Temple's inequality for the spin-1/2 XXZ model on a tree of five sites

The bonds ⟨ij⟩ are 1–2, 2–3, 2–4, 4–5. H = Σ J [SᵢˣSⱼˣ + SᵢʸSⱼʸ + Δ SᵢᶻSⱼᶻ], in the sector whose total Sᶻ is N below its maximum. Enclose the lowest eigenvalue E₀ for
  N = 2; J = 4; Δ = −1/2

Bounds on energies and overlaps are rounded outwards (lower ones down, upper ones up). Percentages come from the rounded numbers as printed.

Turn sites 2 and 5 by π about z, which reverses the sign of the transverse terms (Marshall). No off-diagonal element is positive, so by Perron–Frobenius some ground state is nonnegative and has every symmetry. Up to the site permutation (1 3), the amplitudes (with their weights) are ψ₁ on ↓↓↑↑↑ (2), ψ₂ on ↓↑↓↑↑ (1), ψ₃ on ↓↑↑↓↑ (2), ψ₄ on ↓↑↑↑↓ (2), ψ₅ on ↑↓↑↓↑ (1), ψ₆ on ↑↓↑↑↓ (1), ψ₇ on ↑↑↑↓↓ (1). The weight w counts the configurations that share an amplitude. H is symmetric for the squared norm Σ wψ², and ⟨H⟩ = Σ wψ(Hψ)/Σ wψ². On the amplitudes, H acts as
  (Hψ)₁ = −2ψ₂ − 2ψ₃
  (Hψ)₂ = −4ψ₁
  (Hψ)₃ = −2ψ₁ + ψ₃ − 2ψ₄ − 2ψ₅
  (Hψ)₄ = −2ψ₃ − 2ψ₆
  (Hψ)₅ = −4ψ₃ + ψ₅ − 2ψ₆
  (Hψ)₆ = −4ψ₄ − 2ψ₅ + 2ψ₆ − 2ψ₇
  (Hψ)₇ = −2ψ₆ − ψ₇

Delete row and column 3. What is left maps (2, 3, 3, 3, 5, 4) to (−6, −8, −10, −7, −16, −14), so none of its levels is below the smallest entry-by-entry ratio of the second vector to the first (Barta). By interlacing, the second level of these equations is at least β = −7/2. Then ⟨(H − E₀)(H − β)⟩ ≥ 0 gives E₀ ≥ ⟨H⟩ − σ²/(β − ⟨H⟩), for a state of variance σ² with ⟨H⟩ < β (Temple), while E₀ ≤ ⟨H⟩.

ψ = (3, 2, 4, 3, 4, 4, 2) has Hψ = (−12, −12, −16, −16, −20, −16, −10), and
  ⟨ψ|ψ⟩ = 18 + 4 + 32 + 18 + 16 + 16 + 4 = 108
  ⟨ψ|Hψ⟩ = −72 − 24 − 128 − 96 − 80 − 64 − 20 = −484
  ⟨Hψ|Hψ⟩ = 288 + 144 + 512 + 512 + 400 + 256 + 100 = 2212
So ⟨H⟩ = −484/108 = −121/27 ≤ −4.4814 and σ² = 2212/108 − (484/108)² ≈ 0.3978. In terms of the three sums, Temple's bound is (β⟨ψ|Hψ⟩ − ⟨Hψ|Hψ⟩)/(β⟨ψ|ψ⟩ − ⟨ψ|Hψ⟩), so E₀ ≥ [−(7/2)·(−484) − 2212]/[−(7/2)·108 + 484] = −259/53 ≥ −4.8868.

ψ = (8, 7, 11, 10, 12, 12, 7) has Hψ = (−36, −32, −49, −46, −56, −54, −31), and
  ⟨ψ|ψ⟩ = 128 + 49 + 242 + 200 + 144 + 144 + 49 = 956
  ⟨ψ|Hψ⟩ = −576 − 224 − 1078 − 920 − 672 − 648 − 217 = −4335
  ⟨Hψ|Hψ⟩ = 2592 + 1024 + 4802 + 4232 + 3136 + 2916 + 961 = 19663
So ⟨H⟩ = −4335/956 ≤ −4.5345 and σ² = 19663/956 − (4335/956)² ≈ 0.0061. Then E₀ ≥ [−(7/2)·(−4335) − 19663]/[−(7/2)·956 + 4335] = −8981/1978 ≥ −4.5405. This state's squared overlap with the ground state is at least (β − ⟨H⟩)/(β − E₀) (Eckart), and so by the lower bound at least 0.994.

Hence −4.5405 ≤ E₀ ≤ −4.5345, a gap of 0.17% of the trial energy's depth below the best unsymmetrized configuration (at −1). Numerically (uncertified) E₀ ≈ −4.53541, so the lower bound has 85% of the slack.